A strict-correlation bound on the ground state of two electrons hopping on 5 sites of a face-centred cubic lattice

A finite lattice model has two spin-polarized electrons, at most one per site. With coordinates in units of 1/√2, the sites are A (1,1,0), B (0,2,0), C (1,0,1), D (1,2,1), E (1,1,2). The Coulomb pair energy 60/r is rounded to w = 60, 42, 35 at squared distances r² = 1, 2, 3. A uniform field, adding 12 per unit of the first coordinate, gives the rounded site energies v = A 12, B 0, C 12, D 12, E 12. With n_i counting the particles on site i, the Hamiltonian is Ĥ = T + Σ v_i n_i + W, where W is the total repulsion and T hops with amplitude −t = −20 along the bonds AB, AC, AD, BD, CE, DE. E₀ is its lowest eigenvalue.

Bounds are rounded outwards (lower ones down, upper ones up), and probabilities are rounded down. Gaps come from the printed numbers.

The pair energies are
   B  C  D  E
A 60 60 60 42
B    35 60 35
C       42 60
D          60

Upper bounds. Without hopping, a best configuration (list of occupied sites) is BC, with repulsion 35 and site energy 12, so E₀ ≤ 47. A trial vector from diagonalizing 10 states gives E₀ ≤ −2.25, with ⟨n⟩ = A 0.21, B 0.65, C 0.46, D 0.21, E 0.46 (rounding makes them total 1.99). Gaps are relative to the 49.25 that hopping gains.

Lower bounds. For any potential u, Ĥ = (T + Σ (v_i + u_i) n_i) + (W − Σ u_i n_i). The first part describes free fermions, and is at least the sum of its lowest filled levels, which are rounded down here. The second is classical, and is at least its minimum over the 10 configurations.
1. Take u = 0. The filled levels sum to −40.27 − 5.37 = −45.64. The classical minimum is 35, at BC (tied with BE). So E₀ ≥ −10.64 (gap 17%).
2. Take u = −v, which leaves bare hopping. The filled levels sum to −49.63 − 13.78 = −63.41. The classical minimum is 35 + 12 = 47, at BC (tied with BE). So E₀ ≥ −16.41 (gap 29%).
3. Take the mean field of the trial occupations, Σ_{j≠i} w_ij ⟨n_j⟩, rounded and shifted: u = (42, 0, 15, 42, 15). The filled levels sum to −20.24 + 4.91 = −15.33. The classical minimum is 60 − 84 = −24, at AD. So E₀ ≥ −39.33 (gap 75%).
4. Maximize over u, which is Kohn–Sham theory with the strictly correlated functional, and round: u = (18, 11, 0, 18, 0). The filled levels sum to −29.02 − 0.90 = −29.92. The classical minimum is 60 − 36 = 24, at AD (tied with AE, BC, BE and CD). So E₀ ≥ −5.92 (gap 7.5%).

Before u is rounded, mixtures of the free ground states and of the classical minima share one density, A 0.24, B 0.60, C 0.46, D 0.24, E 0.46 (uncertified). The determinant of the filled levels is itself a trial state, with energy at most −1.7. The gap of 3.67 has two sources: the trial vector lies 0.48 above step 4's sum of levels and 3.19 above its classical minimum. Eight of the vector's likeliest configurations are
configuration | repulsion W | Σu | W − Σu above its minimum | probability
BC | 35 | 11 | 0 | 0.287
BE | 35 | 11 | 0 | 0.287
AE | 42 | 18 | 0 | 0.099
CD | 42 | 18 | 0 | 0.099
AC | 60 | 18 | 18 | 0.073
DE | 60 | 18 | 18 | 0.073
AB | 60 | 29 | 7 | 0.039
BD | 60 | 29 | 7 | 0.039

Changing the hopping, with u optimized anew and each gap relative to that hopping's gain:
t | E₀ ≥, with u = 0 | E₀ ≥, best u | E₀ ≤ | gap
1 | 44.9 | 45.8348 | 45.8787 | 3.9%
3 | 40.2 | 42.509 | 42.905 | 9.7%
10 | 20.3 | 24.44 | 26.77 | 12%
20 | −10.7 | −5.92 | −2.25 | 7.5%
30 | −42.1 | −37.17 | −32.93 | 5.3%
100 | −263.7 | −258.46 | −253.36 | 1.7%